Bounds on the magnetization curve of the spin-1/2 Heisenberg antiferromagnet on the frustrated bilayer honeycomb lattice, J = (1/8, 1, 1/8)

Spins 1/2 sit on the infinite frustrated bilayer honeycomb lattice. Its 2D cell has four sites (A1 to A4), and A4(−1,0) is A4 shifted by (−1,0) cells. Each cell's 14 bonds form three symmetry classes:
class 1, J₁ = 1/8: A1–A4, A1–A4(−1,0), A1–A4(0,−1), A2–A3, A2–A3(1,0), A2–A3(0,1) (in a layer, making separate nets)
class 2, J₂ = 1: A1–A3, A2–A4 (rungs, making dimers)
class 3, J₃ = 1/8: A1–A2, A1–A2(−1,0), A1–A2(0,−1), A3–A4, A3–A4(−1,0), A3–A4(0,−1) (diagonals between the layers, making separate nets)
H = Σ J Sᵢ·Sⱼ − h Σ Sᶻᵢ counts each bond once, with ħ = 1. Bound the ground-state energy per site e at every h ≥ 0, and the field h* at which all spins become polarized.

Decimal bounds and ranges are rounded outwards (lower ends down, upper ends up). Gaps come from the rounded bounds.

Let c₁, c₂, c₃ be the mean of ⟨S·S⟩ over each class, and m that of ⟨Sᶻ⟩. Then e = (3/16)c₁ + (1/2)c₂ + (3/16)c₃ − hm. A piece with total spin T has Tᶻ ≤ T, so any rising line under its levels, plotted against T, is an operator inequality in Tᶻ. Averaged over the piece's symmetry copies, it holds for these means in any state. S₁, S₂, … are a piece's spins as listed, and a sum of spins shares its letter with its quantum number.

The bond A1–A4 has levels −3/4, 1/4 at T = 0, 1, so c₁ ≥ max[−3/4, 2m − 3/4].
The bond A1–A3 likewise gives c₂ ≥ max[−3/4, 2m − 3/4].
The bond A1–A2 likewise gives c₃ ≥ max[−3/4, 2m − 3/4].
(a) On the triangle {A1, A2, A3}, T = S₁+S₂+S₃ gives S₁·S₂ + S₁·S₃ + S₂·S₃ = (1/2)T(T+1) − 9/8. Its lowest level for each T is −3/4, 3/4 at T = 1/2, 3/2, and Tᶻ averages to 3m. So
  c₁ + c₂ + c₃ ≥ max[−3/4, (9/2)m − 3/2].

Minimizing e under these, with c₁ ≤ 1/4, c₂ ≤ 1/4, c₃ ≤ 1/4 and |m| ≤ 1/2, gives a broken line:
h | optimal c₁, c₂, c₃ | optimal m | e ≥
0 to 5/8 | 1/4, −3/4, −1/4 | 0 | −3/8
5/8 to 47/32 | 1/12, −5/12, −5/12 | 1/6 | −13/48 − (1/6)h
above 47/32 | 1/4, 1/4, 1/4 | 1/2 | 7/32 − (1/2)h
As e is concave in h, and its slope is at least −1/2, only the corners need proof, each by a positive combination of the inequalities:
  h = 0: e = (5/16)c₂ + (3/16)(c₁ + c₂ + c₃) ≥ −15/64 − 9/64 = −3/8
  h = 5/8: e = (5/16)(c₂ − 2m) + (3/16)(c₁ + c₂ + c₃) ≥ −15/64 − 9/64 = −3/8
  h = 47/32: e = (5/16)(c₂ − 2m) + (3/32)(2c₁ + 2c₂ + 2c₃ − 9m) ≥ −15/64 − 9/32 = −33/64

Trial states give upper bounds. In the cone state the spins have azimuth 0° at A1, 0° at A2, 180° at A3, 180° at A4 in every cell, and one polar angle θ. So e ≤ −(1/8) sin²θ + (7/32) cos²θ − (1/2)h cos θ, which is least at cos θ = (8/11)h, up to 1.
State 1 has each class-2 bond at its lowest level with T = Tᶻ = 0: c₁ = 0, c₂ = −3/4, c₃ = 0 and m = 0, so e ≤ −3/8.
State 2 has all spins up: c₁ = 1/4, c₂ = 1/4, c₃ = 1/4 and m = 1/2, so e ≤ 7/32 − (1/2)h.

The pieces are added one at a time below. Gaps are relative to 0.375, the size of the trial energy at h = 0. The last column is what the inequalities allow once e is at most the trial energy, before that is rounded.
h | e ≥ from bonds | with (a) | e ≤ | gap | m over its saturated value
0 | −0.657 | −0.375 | −0.375 (state 1) | 0% | ≤ 0.00
0.25 | −0.657 | −0.375 | −0.375 (state 1) | 0% | ≤ 0.00
0.5 | −0.657 | −0.375 | −0.375 (state 1) | 0% | ≤ 0.00
0.75 | −0.657 | −0.396 | −0.375 (state 1) | 5.6% | ≤ 0.40
1 | −0.657 | −0.438 | −0.375 (state 1) | 17% | ≤ 0.60
1.25 | −0.657 | −0.480 | −0.409 (cone) | 19% | 0.10 to 0.98

For 0 < h < 5/8 the lower bound meets state 1, which proves a magnetization plateau at m = 0. Above h = 47/32 the lower bound equals the polarized state's energy, so h* ≤ 47/32. The cone is lower than that state up to h = 11/8. So 1.375 ≤ h* ≤ 1.469.